Li₃H⁹⁺ as a square: a lower bound from the local energy of a combination of Slater functions

An electron moves around these fixed nuclei, with positions (x, y, z) in bohr:
  1: charge 1 at (0.66, 0.66, 0)
  2: charge 3 at (−0.34, 0.66, 0)
  3: charge 3 at (−0.34, −0.34, 0)
  4: charge 3 at (0.66, −0.34, 0)
E is the ground-state energy. In atomic units, without the constant repulsion between the nuclei, H = −∇²/2 + V, where V is the sum over the nuclei of −(charge)/(distance from the nucleus). Write Δ for ∇².
A variational calculation with many Gaussians gives E ≈ −12.123 (computed). The task is to prove a lower bound without a basis set.

Terms that are alike share a coefficient, and are written as sums:
  Σ is over all the nuclei
  Σ_A is over nucleus 1
  Σ_B is over nuclei 2 and 4
  Σ_K is over the pairs (1, 2) and (1, 4), 1.0 apart
  Σ_L is over the pairs (2, 3) and (4, 3), 1.0 apart
  Σ_M is over the pair (1, 3), 1.4 apart
  Σ_T is over the triples (1, 2, 3) and (1, 4, 3)
Inside a sum, a, b and d are the electron's distances from the first, second and third nucleus. So |∇a| = 1 and Δa = 2/a, and c = ∇a·∇b is the cosine of the angle between the directions to the two nuclei. Also r² = x² + y² + z².

For a positive function P, which may have cusps but no kink across a surface, the local energy of φ = P is
  W = Hφ/φ = V − ΔP/(2P).
For any state ψ, integration by parts gives ⟨ψ|H − W|ψ⟩ = ∫|∇ψ − ψ∇φ/φ|²/2 ≥ 0, so E ≥ inf W (Barta's inequality). If P is a linear combination of fixed functions, W ≥ a given bound is one linear constraint on the coefficients for each point, so the best bound comes from linear programs, and needs no integrals. Only a few constraints are active. Adding a multiple of f to P changes W at the rate ((V − W)f − Δf/2)/P. The sum of these rates, weighted by the active constraints' Lagrange multipliers, is the rate at which the best bound starts to change, so it gives the coefficient's sign. The exception is an f that outgrows P far away, as a negative coefficient would then make P negative. Limits are for ε → 0⁺. Where W diverges, the constraint is that its leading coefficient is not negative, and the rates are those of that coefficient. The rates use the printed coefficients. Multipliers and optimized values are only computed. The multipliers add up to 1, apart from those where W diverges, and negligible ones are left out. “Proved” means that P > 0 and W ≥ the bound were verified for all configurations by interval arithmetic on boxes, with 1/r as a coordinate far away, and with each pole bounded through its coefficient. Proved bounds are rounded down, and the gaps and their percentages come from the bounds and E as printed.

Far away, W tends to −k²/2 if P falls off as exp(−kr), so the bound can only approach E if k ≤ √(−2E) ≈ 4.92. Start with equal orbitals on all the nuclei, P = Σ(exp(−4.6a)). At a nucleus, W has a pole with coefficient 4.6/P minus the charge. For one nucleus of each kind:
  nucleus 1: P ≈ 1.022, coefficient 3.501
  nucleus 2: P ≈ 1.022, coefficient 1.501
  nucleus 3: P ≈ 1.022, coefficient 1.501
No pole is negative, and E ≥ −18.5 is proved, which leaves a gap of 6.4 to the computed E. W is lowest at (0.1, 0.1, 0), 0.62 from nucleus 3, which is constraint (1).

Each new term comes from a scan of simple ones, with exponents and constants sized from the variational calculation. Every candidate in turn is added, with all the coefficients roughly optimized, and is set aside if that fails or makes them very large. One of the rest is picked by how close its bound comes to the computed E, with a penalty for a long formula. The other candidates shown are sampled afterwards, favouring those that gain, but leaving out any that beat it or nearly tie. Pairs of the candidates shown are tried too, though some may be skipped. A pair is kept only if it looks clearly better than those tried that include the term picked and have no tiny coefficient. The search also tries dropping a term that it added earlier. These tries are reported only when they are adopted.

Round 1. About 130 candidates are tried for a term βf, including these:
  f = Σ_L(exp(−4.6a − 2.3b)), Δf = Σ_L((−9.2/a − 4.6/b + 5.29(5 + 4c)) exp(−4.6a − 2.3b)).
  f = Σ_T((a + b + d) exp(−1.6a − 1.6b − 1.6d)).
  f = Σ_M((b² − a²) exp(−6b)), Δf = Σ_M((12a²/b − 36b − 36a² + 24ac + 36b²) exp(−6b)).
  f = Σ_L(exp(−3.68a − 0.92b)), Δf = Σ_L((−7.36/a − 1.84/b + 0.8464(17 + 8c)) exp(−3.68a − 0.92b)).
  f = Σ_A(exp(−4.6a)), Δf = Σ_A((21.16 − 9.2/a) exp(−4.6a)).
  f = Σ_L(exp(−4.6b)/(1 + a)), Δf = Σ_L((−9.2/(b(1 + a)) + 21.16/(1 + a) − 2/(a(1 + a)²) + 9.2c/(1 + a)² + 2/(1 + a)³) exp(−4.6b)).
With all the coefficients optimized again:
  f | rate at (1) | best β | bound
  Σ_L(exp(−4.6a − 2.3b)) | 0.24 | 3.7 | −18.1
  Σ_T((a + b + d) exp(−1.6a − 1.6b − 1.6d)) | 7.3 | 3.9 | −13.8
  Σ_M((b² − a²) exp(−6b)) | 2.7 | 0.26 | −17.8
  Σ_L(exp(−3.68a − 0.92b)) | 1.9 | 6.7 | −15.8
  Σ_A(exp(−4.6a)) | −0.14 | −0.99 | −18.2
  Σ_L(exp(−4.6b)/(1 + a)) | 0.63 | 3.0 | −18.0
Keep Σ_T((a + b + d) exp(−1.6a − 1.6b − 1.6d)), so that P = Σ(exp(−4.6a)) + β Σ_T((a + b + d) exp(−1.6a − 1.6b − 1.6d)).
With β = 4, E ≥ −13.8 is proved, which leaves a gap of 1.7.
At the optimum, the active constraint is:
  (1) (−0.29, 0.4, 0), 0.26 from nucleus 2: multiplier 1

Round 2. About 120 candidates are tried for a term γf, including these:
  f = Σ_K((b² − a²) exp(−15b)), Δf = Σ_K((30a²/b − 90b − 225a² + 60ac + 225b²) exp(−15b)).
  f = Σ_B(a² exp(−15a)), Δf = Σ_B((6 − 90a + 225a²) exp(−15a)).
  f = Σ_K(a² exp(−4.6b)), Δf = Σ_K((6 − 9.2a²/b + 21.16a² − 18.4ac) exp(−4.6b)). It outgrows P far away, so γ ≥ 0.
  f = Σ_L(exp(−2.3a − 2.3b)), Δf = Σ_L((−4.6/a − 4.6/b + 10.58(1 + c)) exp(−2.3a − 2.3b)).
With all the coefficients optimized again:
  f | rate at (1) | best γ | bound
  Σ_K((b² − a²) exp(−15b)) | 1.5 | 0.058 | −13.74
  Σ_B(a² exp(−15a)) | 0.016 | 4.6 | −13.74
  Σ_K(a² exp(−4.6b)) | −0.29 | no gain (meaning under about 1% of what is left to gain)
  Σ_L(exp(−2.3a − 2.3b)) | 0.70 | 1.7 | −13.25
Keep Σ_L(exp(−2.3a − 2.3b)), so that P = Σ(exp(−4.6a)) + β Σ_T((a + b + d) exp(−1.6a − 1.6b − 1.6d)) + γ Σ_L(exp(−2.3a − 2.3b)).
With γ = 1.7 and β = 3, E ≥ −13.26 is proved, which leaves a gap of 1.1.
At the optimum, the active constraints are:
  (1) (−0.09, 0.56, 0), 0.27 from nucleus 2: multiplier 0.88
  (2) (−0.49, −0.49, 0.33), 0.39 from nucleus 3: multiplier 0.12

Round 3. About 120 candidates are tried for a term δf, including these:
  f = Σ_K(exp(−2.3a − 4.6b)), Δf = Σ_K((−4.6/a − 9.2/b + 5.29(5 + 4c)) exp(−2.3a − 4.6b)).
  f = Σ_L(a² exp(−4.6b)), Δf = Σ_L((6 − 9.2a²/b + 21.16a² − 18.4ac) exp(−4.6b)). It outgrows P far away, so δ ≥ 0.
  f = exp(−4.6√(0.2 + r²)), Δf = (21.16r²/(0.2 + r²) + 4.6r²/((0.2 + r²)√(0.2 + r²)) − 13.8/√(0.2 + r²)) exp(−4.6√(0.2 + r²)).
  f = Σ_K((b − a) exp(−4.6b)), Δf = Σ_K((−2/a + 2/b − 18.4 + 9.2a/b − 21.16a + 21.16b + 9.2c) exp(−4.6b)).
  f = Σ_L((a − b)² exp(−2.3a − 2.3b)), Δf = Σ_L((4(a − b)/a − 4.6(a − b)²/a − 4(a − b)/b − 4.6(a − b)²/b + 4(1 − c) + 10.58(1 + c)(a − b)²) exp(−2.3a − 2.3b)).
  f = Σ_M((b − a) exp(−4.6b)), Δf = Σ_M((−2/a + 2/b − 18.4 + 9.2a/b − 21.16a + 21.16b + 9.2c) exp(−4.6b)).
With all the coefficients optimized again:
  f | rates at (1), (2) | weighted sum | best δ | bound
  Σ_K(exp(−2.3a − 4.6b)) | 0.69, −0.0077 | 0.61 | 0.41 | −13.19
  Σ_L(a² exp(−4.6b)) | −0.26, 5.3 | 0.41 | no gain
  exp(−4.6√(0.2 + r²)) | −0.18, −0.094 | −0.17 | −0.25 | −13.21
  Σ_K((b − a) exp(−4.6b)) | 2.0, 0.080 | 1.8 | 0.29 | −13.14
  Σ_L((a − b)² exp(−2.3a − 2.3b)) | 0.13, 0.21 | 0.14 | 1.9 | −13.05
  Σ_M((b − a) exp(−4.6b)) | 0.081, −0.92 | −0.039 | no gain
Keep Σ_L((a − b)² exp(−2.3a − 2.3b)), so that P = Σ(exp(−4.6a)) + β Σ_T((a + b + d) exp(−1.6a − 1.6b − 1.6d)) + γ Σ_L(exp(−2.3a − 2.3b)) + δ Σ_L((a − b)² exp(−2.3a − 2.3b)).
With δ = 2, γ = 2 and β = 4, E ≥ −13.07 is proved, which leaves a gap of 0.95.
At the optimum, the active constraints are:
  (1) (−0.67, −0.67, 0), 0.47 from nucleus 3: multiplier 0.72
  (2) (0.25, −0.21, 0), 0.43 from nucleus 4: multiplier 0.18
  (3) (−0.14, 0.4, 0), 0.33 from nucleus 2: multiplier 0.1

Round 4. So far k = 4.6. Try other values in P = Σ(exp(−ka)) + β Σ_T((a + b + d) exp(−ka/3 − kb/3 − kd/3)) + γ Σ_L(exp(−0.5ka − 0.5kb)) + δ Σ_L((a − b)² exp(−0.5ka − 0.5kb)), with k/3 rounded up to two digits, optimizing the coefficients for each:
  k = 3.5: −14.37
  k = 3.9: −13.57
  k = 4.2: −13.19
  k = 4.6: −13.05
  k = 4.9: −13.79
So k stays at 4.6.

Round 5. About 120 candidates are tried for a term ηf, including these:
  f = Σ_L(ab exp(−3a − 3b)), Δf = Σ_L((2a/b + 2b/a − 6a(2 + c) − 6b(2 + c) + 2c + 18ab(1 + c)) exp(−3a − 3b)).
  f = Σ_A(exp(−6a)), Δf = Σ_A((36 − 12/a) exp(−6a)).
  f = Σ_M(exp(−3a − 3b)), Δf = Σ_M((−6/a − 6/b + 18 + 18c) exp(−3a − 3b)).
With all the coefficients optimized again:
  f | rates at (1), (2), (3) | weighted sum | best η | bound
  Σ_L(ab exp(−3a − 3b)) | 0.054, 0.054, 0.0077 | 0.049 | 25 | −12.84
  Σ_A(exp(−6a)) | −0.00054, −0.048, −0.096 | −0.019 | no gain
  Σ_M(exp(−3a − 3b)) | −0.024, 0.017, −0.0046 | −0.015 | −2.1 | −13.03
Keep Σ_L(ab exp(−3a − 3b)), so that P = Σ(exp(−4.6a)) + β Σ_T((a + b + d) exp(−1.6a − 1.6b − 1.6d)) + γ Σ_L(exp(−2.3a − 2.3b)) + δ Σ_L((a − b)² exp(−2.3a − 2.3b)) + η Σ_L(ab exp(−3a − 3b)).
With η = 20, δ = 9, γ = 6 and β = 4.2, E ≥ −12.85 is proved, which leaves a gap of 0.73.

In all, P = Σ(exp(−4.6a)) + 4.2 Σ_T((a + b + d) exp(−1.6a − 1.6b − 1.6d)) + 6 Σ_L(exp(−2.3a − 2.3b)) + 9 Σ_L((a − b)² exp(−2.3a − 2.3b)) + 20 Σ_L(ab exp(−3a − 3b))
gives E ≥ −12.85. The gap is 6.0% of the binding energy, −E.